Is the CCSD density matrix that of any state? Nitrosamine (H₂NNO) with its H1–N1–N2–O dihedral at 90°, (8e, 8o)

The model geometry is planar Cs, with these bond lengths in Å: N1–N2 1.32; N2–O 1.20; N1–H1 1.02; N1–H2 1.01. Angles: O–N2–N1 115°, H1–N1–N2 120°, H2–N1–N2 118°. Dihedral: H1–N1–N2–O 0°. From there the two halves turn rigidly about N1–N2, until the dihedral H1–N1–N2–O is 90°. H is the Coulomb Hamiltonian of 8 electrons in the 8 natural orbitals of a singlet CASSCF/cc-pVDZ solution, with 8 inner orbitals kept full. This finite model is defined by its integrals in double precision, and its lower bounds say nothing about the continuum.

Orbitals (main atomic weights):
1: σ(N1–N2, N1–H1); N1 2p 33%, N1 2s 25%, H1 1s 21%
2: σ(N1–N2, N1–H1); N1 2p 50%, N2 2p 30%
3: σ(N2–O); O 2p 55%, N2 2p 38%
4: π(N2–O); O 2p 57%, N2 2p 42%
5: π*(N2–O); N2 2p 54%, O 2p 42%
6: σ*(N2–O); N2 2p 29%, O 2p 29%, N2 2s 21%
7: σ*(N1–N2, N1–H1); N2 2p 31%, N1 2s 22%, H1 1s 18%
8: σ*(N1–N2, N1–H1); N1 2p 39%, H1 1s 39%

The determinant Φ with occupations |22220000⟩ lies at −184.7885 hartree. E is H's lowest singlet eigenvalue, in millihartree (mEh) from there, and −E will be called the correlation energy. Which positivity conditions do the CCSD moments break, and does that take the CCSD energy below E?

Energy bounds are rounded outwards (lower ones down, upper ones up), and the Hartree–Fock, MP2, CCSD and CCSD(T) energies towards E. The bounds' gaps, and the percentages that follow, come from the printed numbers.

⟨H⟩ is linear in the one- and two-electron density matrices (the moments), so its minimum under conditions that every state obeys is a lower bound, here certified in interval arithmetic. The minimizing moments are called the optimum. With annihilators a, occupations n = a†a and their total N, ⟨B†B⟩ ≥ 0 for any linear combination B of monomials aa (D), a†a† (Q) or a†a (G). For aaa (T1) or a†aa (T2), the three-electron terms cancel in ⟨B†B + BB†⟩ ≥ 0. The moments are spin-invariant, and obey the sum rules ⟨X(N − 8)⟩ = ⟨XS_z⟩ = 0 for X = 1 or a†a.

Full CI (1,764 singlet functions) gives a state Ψ with the leading weights |22220000⟩ 0.925, |22202000⟩ 0.036, |22111100⟩ 0.012, |22020200⟩ 0.0043, |11220011⟩ 0.0042, |20220002⟩ 0.0025. Ψ proves E ≤ −141.754 and is numerically exact, so a lower bound's gap to that is its own slack. MP2, CCSD (iterated from the CISD amplitudes) and CCSD(T) are floating-point values for the same H, on the restricted Hartree–Fock solution that Φ relaxes to. Its HOMO–LUMO gap is 0.77 hartree. In mEh from Φ, it lies at −0.186, MP2 at −116.698, CCSD at −140.625 and CCSD(T) at −141.042.

The CCSD moments are symmetrized matrix elements between its left (Λ) and right states. They obey the sum rules and give its energy, but since the two states differ, squares need not be positive. Like the optima, they are uncertified. In this selection, n with no arrow counts both spins, and S is an orbital's spin.
rounded mean of | Ψ | CCSD | DQG+T1+T2 | DQG
n₁ | 1.984 | 1.984 | 1.984 | 1.981
n₂ | 1.979 | 1.980 | 1.979 | 1.977
n₃ | 1.973 | 1.974 | 1.972 | 1.970
n₄ | 1.909 | 1.912 | 1.909 | 1.901
n₅ | 0.091 | 0.089 | 0.091 | 0.101
n₆ | 0.028 | 0.027 | 0.029 | 0.030
n₇ | 0.019 | 0.019 | 0.019 | 0.021
n₈ | 0.016 | 0.016 | 0.016 | 0.020
a†₅↑a†₅↓a₄↓a₄↑ | −0.188 | −0.186 | −0.188 | −0.198
a†₆↑a†₆↓a₃↓a₃↑ | −0.069 | −0.068 | −0.070 | −0.075
a†₈↑a†₈↓a₂↓a₂↑ | −0.052 | −0.052 | −0.052 | −0.059
S₄·S₅ | −0.009 | −0.009 | −0.009 | −0.008
S₃·S₆ | −0.008 | −0.008 | −0.008 | −0.009

An eigenvalue is the least value of a condition's mean square over B with coefficients of norm 1. For the CCSD moments:
condition | eigenvalue | its operator B
D | −0.00013 | 0.72 a₆↓a₆↑ − 0.62 a₅↓a₅↑ + 0.15 a₇↓a₇↑ − 0.14 a₇↓a₆↑ + 0.14 a₇↑a₆↓ + …
Q | −0.00013 | 0.71 a†₃↑a†₃↓ − 0.65 a†₄↑a†₄↓ − 0.12 a†₅↑a†₅↓ + 0.11 a†₂↑a†₂↓ + 0.10 a†₂↑a†₃↓ + …
G | −0.00013 | 0.73 a†₃↑a₆↓ + 0.56 a†₄↑a₅↓ − 0.20 a†₃↑a₇↓ + 0.18 a†₂↑a₆↓ − 0.15 a†₂↑a₈↓ + …
T1 | above −10⁻⁵ | –
T2 | −0.00030 | 0.45 n₅↑a₄↑ + 0.41 n₅↓a₄↑ − 0.34 n₄↓a₄↑ − 0.32 a†₆↑a₅↑a₃↑ − 0.26 a†₄↓a₅↓a₅↑ + …

CCSD violates D, for example on orbitals 4 [π(N2–O)], 5 [π*(N2–O)] and 6 [σ*(N2–O)]. Take B₁ = a₄↓a₄↑, B₂ = a₅↓a₅↑ and B₃ = a₆↓a₆↑.
rounded mean of | Ψ | CCSD
B₁†B₁ = n₄↑n₄↓ | 0.94712 | 0.94838
B₂†B₂ = n₅↑n₅↓ | 0.03785 | 0.03666
B₃†B₃ = n₆↑n₆↓ | 0.00593 | 0.00552
B₁†B₂ = a†₄↑a†₄↓a₅↓a₅↑ | −0.18796 | −0.18613
B₁†B₃ = a†₄↑a†₄↓a₆↓a₆↑ | −0.01401 | −0.01394
B₂†B₃ = a†₅↑a†₅↓a₆↓a₆↑ | 0.00370 | 0.00375
For B = 4B₁ + 21B₂ − 4B₃, the last column gives ⟨B†B⟩ = 16×0.94838 + 441×0.03666 + 16×0.00552 − 168×0.18613 + 32×0.01394 − 168×0.00375 = −0.02430, against 0.19009 in Ψ.

CCSD violates Q, for example on orbitals 3 [σ(N2–O)], 4 [π(N2–O)] and 5 [π*(N2–O)]. Take B₁ = a†₅↑a†₅↓, B₂ = a†₄↑a†₄↓ and B₃ = a†₃↑a†₃↓.
rounded mean of | Ψ | CCSD
B₁†B₁ = (1−n₅↑)(1−n₅↓) = 1 − n₅↑ − n₅↓ + n₅↑n₅↓ | 0.94681 | 0.94811
B₂†B₂ = (1−n₄↑)(1−n₄↓) = 1 − n₄↑ − n₄↓ + n₄↑n₄↓ | 0.03782 | 0.03664
B₃†B₃ = (1−n₃↑)(1−n₃↓) = 1 − n₃↑ − n₃↓ + n₃↑n₃↓ | 0.00603 | 0.00560
B₁†B₂ = a₅↓a₅↑a†₄↑a†₄↓ = a†₄↑a†₄↓a₅↓a₅↑ | −0.18796 | −0.18613
B₁†B₃ = a₅↓a₅↑a†₃↑a†₃↓ = a†₃↑a†₃↓a₅↓a₅↑ | −0.01204 | −0.01195
B₂†B₃ = a₄↓a₄↑a†₃↑a†₃↓ = a†₃↑a†₃↓a₄↓a₄↑ | 0.00332 | 0.00338
For B = B₁ + 5B₂ − B₃, the last column gives ⟨B†B⟩ = 0.94811 + 25×0.03664 + 0.00560 − 10×0.18613 + 2×0.01195 − 10×0.00338 = −0.00149, against 0.00962 in Ψ.

The lower bounds L are:
conditions | L | gap over −E | seconds
DQ | −661.962 | 367% | 1.2
DQG | −151.198 | 6.7% | 1.5
DQG+T1 | −144.683 | 2.1% | 3.2
DQG+T1+T2 | −142.197 | 0.31% | 29
Each comes with an identity ⟨H⟩ − L = a sum of squares, which holds for any moments that obey the sum rules. Split by condition, the certificates found give, in mEh:
certificate | moments | D | Q | G | T1 | T2 | rounding | ⟨H⟩ − L
DQ | Ψ | 286.859 | 233.348 | – | – | – | 0.001 | 520.208
DQ | CCSD | 286.969 | 234.367 | – | – | – | 0.001 | 521.337
DQG | Ψ | 1.012 | 0.702 | 7.730 | – | – | 0.000 | 9.444
DQG | CCSD | 0.973 | 0.657 | 8.944 | – | – | −0.001 | 10.573
DQG+T1 | Ψ | 0.151 | 0.117 | 1.730 | 0.929 | – | 0.002 | 2.929
DQG+T1 | CCSD | 0.050 | 0.007 | 3.088 | 0.913 | – | 0.000 | 4.058
DQG+T1+T2 | Ψ | 0.002 | 0.002 | 0.250 | 0.004 | 0.183 | 0.002 | 0.443
DQG+T1+T2 | CCSD | 0.003 | 0.000 | 0.751 | 0.006 | 0.813 | −0.001 | 1.572

CCSD is at least 1.129 mEh above E (about 0.80% of −E), although no state has its moments. CCSD(T) is at least 0.712 mEh above E (about 0.50% of −E). MP2 is at least 25.056 mEh above E (about 18% of −E).